Three protons and four neutrons in the 0f7/2 shell with pairing and a quadrupole force: bounds on the lowest T = 1/2 level

Three protons and four neutrons occupy one j = 7/2 orbit, a finite basis of 16 states, as in the simplest model of ⁴⁷V on a ⁴⁰Ca core. In MeV,
H = −2 n₀ − 0.81 n₁ − 0.47 n₂ − 0.05 n₃ + 0.33 n₄ + 0.52 n₅ + 0.33 n₆ − 0.47 n₇,
where n_J counts the pairs of angular momentum J = 0, …, 7 (isospin 1 for even J, 0 for odd). The pair energies are those of a quadrupole–quadrupole attraction, rounded, with a further 1 MeV of attraction for J = 0. Bound E, the lowest of the 180 levels with isospin T = 1/2 and any total spin I.

Bounds are rounded outwards (lower ones down, upper ones up), and the certificate's collected terms down. Gaps and percentages come from the printed numbers.

⟨H⟩ depends only on the mean n_J ≥ 0, so minimizing it under any conditions that every state obeys bounds E from below. There are 7·6/2 = 21 pairs, so E ≥ 21·(−2) = −42. Written as a sum over pairs, T² fixes Y = n₀ + n₂ + n₄ + n₆ at T(T + 1)/2 + 3·7·5/8 = 27/2. These sum rules give −33.08, at n₀ = 27/2 and n₁ = 15/2.

The square of the rank-k multipole operator (k = 1, …, 7) can't be negative. Recoupled into pairs, it is G_k = 7 + 2 Σ R_k(J) n_J ≥ 0, with R_k(J) = −8(−1)^J{7/2 7/2 J; 7/2 7/2 k} (a 6j symbol). The isovector one (k ≥ 1) is G′_k = 21 + 2 (Σ_(J even) − 3 Σ_(J odd)) R_k(J) n_J ≥ 0. The SO(5) quasi-spin Casimir gives n₀ = [(7 − v)(15 − v)/4 + t(t + 1) − 3/4]/8 at seniority v and reduced isospin t. State counting allows (v, t) = (1, 1/2), (3, 3/2), (3, 1/2), (5, 3/2), (5, 1/2) and (7, 1/2), with n₀ = 21/8, 15/8, 3/2, 1, 5/8 and 0, so n₀ ≤ 21/8.

Of these 15 inequalities the minimum violates seven. Each step imposes the violated one that raises the bound most. Only the closest runners-up are named, and bounds come from the unrounded minima.
1. Imposing n₀ ≤ 21/8 gives E ≥ −16.44, at n₀ = 21/8, n₁ = 15/2 and n₂ = 87/8. In its place, G₃ (which was −29) would give −17.02, G₅ (which was −21) would give −22.68 and G₁ (which was −34) would give −23.25.
2. G₁ = 7 − (126 n₀ + 118 n₁ + 102 n₂ + 78 n₃ + 46 n₄ + 6 n₅ − 42 n₆ − 98 n₇)/63 is −29.9 there. Imposing G₁ ≥ 0 gives E ≥ −12.42, at n₀ = 21/8, n₂ = 217/24, n₆ = 11/6 and n₇ = 15/2. In its place, G′₇ (which was −29) would give −14.30, G₃ (which was −8.6) would give −14.69 and G′₂ (which was −0.029) would give −16.44.
3. G′₁ = 21 − (126 n₀ − 354 n₁ + 102 n₂ − 234 n₃ + 46 n₄ − 18 n₅ − 42 n₆ + 294 n₇)/63 is −98/3 there. Imposing G′₁ ≥ 0 gives E ≥ −10.38, at n₀ = 21/8, n₁ ≈ 2.382, n₂ = 175/32, n₆ = 173/32 and n₇ ≈ 5.118. In its place, G₇ (which was −6.7) would give −10.47.
4. G₃ = 7 − (462 n₀ + 286 n₁ + 22 n₂ − 186 n₃ − 202 n₄ + 6 n₅ + 238 n₆ − 98 n₇)/231 is −5.12 there. Imposing G₃ ≥ 0 gives E ≥ −8.50, at n₀ = 21/8, n₁ ≈ 2.38, n₂ ≈ 3.12, n₄ ≈ 3.84, n₆ ≈ 3.91 and n₇ ≈ 5.12. In its place, G′₇ (which was −0.50) would give −10.24.
5. G′₂ = 21 + (210 n₀ − 510 n₁ + 98 n₂ − 30 n₃ − 70 n₄ + 330 n₅ − 70 n₆ − 294 n₇)/105 is −1.90 there. Imposing G′₂ ≥ 0 gives E ≥ −8.48, at n₀ = 21/8, n₁ ≈ 2.10, n₂ ≈ 3.40, n₃ ≈ 0.348, n₄ ≈ 3.39, n₆ ≈ 4.09 and n₇ ≈ 5.05.
Now all 15 hold. For a certificate, subtract the conditions with rounded multipliers, collect terms, and give all 21 pairs the lowest coefficient:
H ≥ H − 0.633 (21/8 − n₀) − 0.361 G₁ − 0.15 G′₁ − 0.375 G₃ − 0.0111 G′₂ − 0.842 (Y − 27/2)
≥ 1.1702 − 0.4592 n₀ − 0.4585 n₁ − 0.4594 n₂ − 0.4590 n₃ − 0.4595 n₄ + 0.4863 n₅ − 0.4590 n₆ − 0.4596 n₇
≥ 1.1702 − 21·0.4596 ≥ −8.49. The unrounded certificate, which isn't printed, proves the stronger −8.48.
Leaving out one group at a time, the linear program falls to −12.04 without the odd-rank G_k, to −9.50 without the G′_k and to −8.78 without seniority, and can spare the even-rank G_k.

Trial states in this sector bound E from above. The one of seniority 1, with n_J ≈ 2.63, 0.63, 2.01, 1.46, 3.63, 2.29, 5.24, 3.13, gives E ≤ −4.12. The best T = 1/2 vector in 313 determinants (20 ms), with n_J ≈ 2.20, 1.00, 3.00, 1.35, 3.33, 1.28, 4.97, 3.88, gives E ≤ −5.09. The best vector's excess of 3.40 MeV over −8.49 comes from the certificate's terms (multiplier times value in the unrounded state), led by 0.9459·1.28 for n₅ (36%), 0.15·5.50 for G′₁ (24%), 0.375·1.58 for G₃ (17%), 0.361·1.00 for G₁ (11%) and 0.633·0.429 for (21/8 − n₀) (8%).

For O of the form a†a†a† (T1) or a†a†a (T2), the three-body terms of O†O + OO† ≥ 0 cancel, which leaves 37 matrix conditions on the n_J, of size ≤ 8. Step 5 violates 20, above all T2 at rank 3/2 and isospin 1/2. That one implies −35 n₀ − 102 n₁ + 83 n₂ + 48 n₃ + 4 n₄ + 147 n₅ − 24 n₆ − 25 n₇ ≥ 0, where step 5 has −218, and this cut alone gives −8.35. With all 37, a minimum (uncertified) has n_J ≈ 2.57, 1.14, 3.33, 1.32, 2.95, 0.89, 4.65, 4.15.
conditions | E ≥ | gap | time
sum rules | −33.08 | 496% | <1 ms
linear program | −8.48 | 60% | 2 ms
+ T1 | −7.55 | 44% | 30 ms
+ T2 | −6.69 | 28% | 60 ms
Gaps to the upper bound are shares of the 5.64 MeV of binding below 0.55, the mean energy of all T = 1/2 states. So −6.69 ≤ E ≤ −5.09 MeV, with the lower bound from the T2 row, whose own certificate isn't printed.

At fixed I, Σ J(J + 1) n_J is fixed too, and each spin gets its own two lower bounds and upper bound. Here are eight of them.
I | levels | linear program | + T1, T2 | E ≤
1/2 | 7 | −7.75 | −5.73 | −2.64
3/2 | 11 | −7.92 | −6.09 | −3.84
5/2 | 16 | −7.80 | −5.99 | −4.95
7/2 | 20 | −8.12 | −6.22 | −5.09
9/2 | 20 | −7.44 | −5.61 | −3.62
11/2 | 21 | −7.18 | −5.32 | −3.94
13/2 | 20 | −6.65 | −4.62 | −2.82
15/2 | 17 | −6.54 | −4.56 | −2.97
The lowest T = 1/2 level lies at or below −5.09. Run on all 16 possible spins, listed or not, the linear program leaves I ≤ 19/2 for it, the least bound among the rest being −4.68 at I = 21/2. Adding T1 and T2 leaves I ≤ 11/2, the least bound among the rest being −4.68 at I = 21/2, where only the linear program was run. The least of all the spins' bounds, at I = 7/2, sharpens the result to E ≥ −6.22 MeV.